Diamagnetism and the Landau bound combined

A particle in the plane has H = Π² + V, where Π = p − A and ħ = 2m = 1. The field curl A is B = 3r, and V = r⁴/2 + r². Enclose its lowest energy E₀ over all angular momenta.

As [Π₁, Π₂] = iB, Π² − B is a square. By the diamagnetic inequality also Π² ≥ div W − W² for any radial field W, with div W = W′ + W/r. Mixing them in shares θ and 1 − θ gives H ≥ U = V + θB + (1 − θ)(div W − W²).

θ = 1 has U = r⁴/2 + r² + 3r, and so E₀ ≥ 0.

θ = 0 with W = r²/8 + 5r/4 has
  U = r⁴/2 + r² + (−r⁴/64 − 5r³/16 − 25r²/16 + 3r/8 + 5/2) = 31r⁴/64 − 5r³/16 − 9r²/16 + 3r/8 + 5/2
  U − 12/5 = 31r⁴/64 − 5r³/16 − 9r²/16 + 3r/8 + 1/10 = (r − 1)²(31r²/64 + 23r/40 + 1/10) + 13r³/160 + r²/320 ≥ 0
so E₀ ≥ 12/5 = 2.4.

θ = 1/3 with W = 7r/4 + 3/80 has
  U = r⁴/2 + r² + (1/3)·3r + (2/3)(−49r²/16 − 21r/160 + 22391/6400 + 3/(80r)) = r⁴/2 − 25r²/24 + 73r/80 + 22391/9600 + 1/(40r)
  r(U − 64/25) = r⁵/2 − 25r³/24 + 73r²/80 − 437r/1920 + 1/40 = (r − 2/3)²[(5/8)(r − 3/10)² + r³/2 + r²/24] + 259r²/4320 + 9r/640 ≥ 0
so E₀ ≥ 64/25 = 2.56.

Upper bound. Take A azimuthal, of size r². Radial states see the potential 3r⁴/2 + r². The state ψ = e^(−ar²/2) has ⟨rⁿ⁺²⟩/⟨rⁿ⟩ = (n + 2)/(2a), and kinetic energy a. So ⟨H⟩ = a + 3/a² + 1/a, which has a minimum near a = 2.00, and a = 2 gives E₀ ≤ 2 + 3/4 + 1/2 = 13/4 = 3.25.

So 2.56 ≤ E₀ ≤ 3.25, a gap of 28% of ⟨Π²⟩ (2.47). Numerically (uncertified) E₀ ≈ 3.223. On the same scale the lower bounds 0.00, 2.40 and 2.56 miss it by 130%, 33% and 27%, and the upper by 1.1%.